Magnetization curves of an Ising model on the square lattice, with J₁, J₂, J₃, J₅ and J₆

The infinite square lattice consists of the integer points (x, y), with metric R² = x² + y². Each site has a spin σ = ±1, and H = Σ J σᵢσⱼ, counting each pair once, with couplings labelled by symmetry class.

class | R² | example | pairs per site
1 | 1 | (0,0) to (1,0) | 2
2 | 2 | (0,0) to (1,1) | 2
3 | 4 | (0,0) to (2,0) | 2
5 | 8 | (0,0) to (2,2) | 2
6 | 9 | (0,0) to (3,0) | 2

Bound the least energy per site E₀ at each magnetization M from 0 to 1/2, for (J₁, J₂, J₃, J₅, J₆) = (10, 2, 2, 1, −1).

With spatial averages M = ⟨σ⟩ and C = ⟨σᵢσⱼ⟩, the energy per site is E = 2J₁C₁ + 2J₂C₂ + 2J₃C₃ + 2J₅C₅ + 2J₆C₆. An inequality that holds in every state of a small cluster can be averaged over all the cluster's symmetry images. That makes it a linear constraint on these moments in any configuration, periodic or not. Below, a, b, c, … are the values on a cluster's sites, in order, and brackets give the classes of their pairs. Coexisting domains of two structures attain the chord between their points (M, E). Kanamori's method proves a chord to be E₀ by writing E minus the chord as a sum of nonnegative terms.

For (10, 2, 2, 1, −1), E = 20C₁ + 4C₂ + 4C₃ + 2C₅ − 2C₆. A search of periodic cells suggests these structures, with moments (M, C₁, C₂, C₃, C₅, C₆):
I: σ = −1 only where 3x + 2y ≡ 0, 1, 2 mod 6 (6-site cell); (0, −2/3, 1/3, 1/3, −1/3, 0); E = −34/3
II: σ = −1 only where 3x − y ≡ 0, 2, 4, 6 mod 9 (9-site cell); (1/9, −5/9, 1/3, 1/9, −1/3, 1/3); E = −32/3
III: σ = −1 only where x − y ≡ 0 mod 3 (3-site cell); (1/3, −1/3, 1/3, −1/3, 1/3, 1); E = −8
IV: σ = −1 only at (0,0), (2,1), with periods (3,0), (0,3) (9-site 3×3 cell); (5/9, 1/9, 1/3, 1/9, 1/3, 1); E = 8/3

On the straight row a (0,0), b (1,1), c (2,2) [ab, bc in class 2; ac in 5], ⟨(a−b+c)²⟩ = 3 − 4C₂ + 2C₅ ≥ 1, as the sum is odd, so L₁ = 1 − 2C₂ + C₅ ≥ 0.
On the straight row a (0,0), b (1,0), c (3,0) [ab in 1; bc in 3; ac in 6], (a+b−c)² ≥ 1 gives L₂ = 1 + C₁ − C₃ − C₆ ≥ 0.
On (0,0), (1,0), (2,0) [ab, bc in 1; ac in 3], (a+b+c)² ≥ 1 gives L₃ = 1 + 2C₁ + C₃ ≥ 0.
On the square a (0,0), b (1,0), c (0,1), d (1,1) [ab, ac, bd, cd in 1; ad, bc in 2], ⟨(a+b+c+d−1)²⟩ = 5 − 8M + 8C₁ + 4C₂ ≥ 1, so L₄ = 1 − 2M + 2C₁ + C₂ ≥ 0.
On a (0,−1), b (−1,0), c (0,0), d (1,0), e (2,0), f (0,1), g (0,2), add these lines, whose means follow the arrows:
  ac + bc + cd + cf + de + fg → 6C₁
  ab + df → 2C₂
  2eg → 2C₅
  −(ag + be) → −2C₆
  dg + ef − (ae + bg) → 0, in a further class 4, with R² = 5
Over 2⁷ states the least sum is −4, so L₅ = 2 + 3C₁ + C₂ + C₅ − C₆ ≥ 0.
Chord I–II is exact, as E − (6M − 34/3) = (1/3)L₁ + (1/3)L₂ + (13/3)L₃ + 3L₄ + (5/3)L₅ ≥ 0.
On a (0,0), b (1,0), c (2,0), d (0,1), e (1,1), f (2,1), g (0,2), k (1,2), l (2,2), add:
  −(a + b + c + d + f + g + k + l) − 2e → −10M
  ab + ad + bc + be + cf + de + dg + ef + ek + fl + gk + kl → 12C₁
  ac + ag + cl + gl → 4C₃
  al + cg → 2C₅
Over 2⁹ states the least sum is −8, so L₆ = 4 − 5M + 6C₁ + 2C₃ + C₅ ≥ 0.
On a (0,−1), b (−1,0), c (0,0), d (1,0), e (2,0), f (−1,1), g (0,1), k (1,1), l (0,2), add:
  −(b + c + d + f + g + k) → −6M
  2bc + ac + bf + cd + cg + dk + fg + gk → 9C₁
  ab + bg + cf + ck + dg → 5C₂
  bd + fk − (ce + cl) → 0, in class 3
  el → C₅
  −(al + be) → −2C₆
  bk + df − (ae + bl) → 0, in class 4
Over 2⁹ states the least sum is −5, so L₇ = 5 − 6M + 9C₁ + 5C₂ + C₅ − 2C₆ ≥ 0.
Chord II–III is exact, as E − (12M − 12) = (2/3)L₂ + 2L₃ + (2/3)L₄ + (4/3)L₆ + (2/3)L₇ ≥ 0.
On (0,0), (2,0) [in class 3], L₈ = ⟨(1−a)(1−b)⟩ = 1 − 2M + C₃ ≥ 0.
On (0,0), (1,0) [in class 1], L₉ = ⟨(1−a)(1−b)⟩ = 1 − 2M + C₁ ≥ 0.
On a (−1,0), b (0,0), c (1,0), d (2,0), e (0,1), f (1,1), g (0,2), k (1,2), add:
  −3(b + c + e + f + g + k) → −18M
  bc + be + cf + ef + eg + fk + gk → 7C₁
  bf + ce + ek + fg → 4C₂
  bg + ck → 2C₃
  ak + dg → 2C₅
  −2ad → −2C₆
  bk + cg − (ag + dk) → 0, in class 4
Over 2⁸ states the least sum is −9, so L₁₀ = 9 − 18M + 7C₁ + 4C₂ + 2C₃ + 2C₅ − 2C₆ ≥ 0.
Chord III–IV is exact, as E − (48M − 24) = 2L₈ + 13L₉ + L₁₀ ≥ 0.

So in a field, with energy E − hM, M = 0 for 0 < h < 6, M = 1/9 for 6 < h < 12 and M = 1/3 for 12 < h < 48. A linear program at fixed M also bounds E₀, starting from the range that the one-site moment leaves each term alone (Fréchet's inequalities). The table gives its bound at the M of I, II and III as larger clusters are admitted, and the worst gap there, relative to the 34/3 by which I beats a random arrangement with the same M, which has E = 0.

M | 0 | 1/9 | 1/3 | gap
each term alone (Fréchet) | −32 | −76/3 | −12 | 182%
plus L on ≤ 3 sites | −20 | −52/3 | −12 | 76%
plus L on ≤ 4 sites | −40/3 | −12 | −28/3 | 18%
plus L on ≤ 7 sites | −34/3 | −32/3 | −28/3 | 12%
plus L on ≤ 8 sites | −34/3 | −32/3 | −8 | 0
plus L on ≤ 9 sites | −34/3 | −32/3 | −8 | 0

The searches whose results were kept took 0.7 s.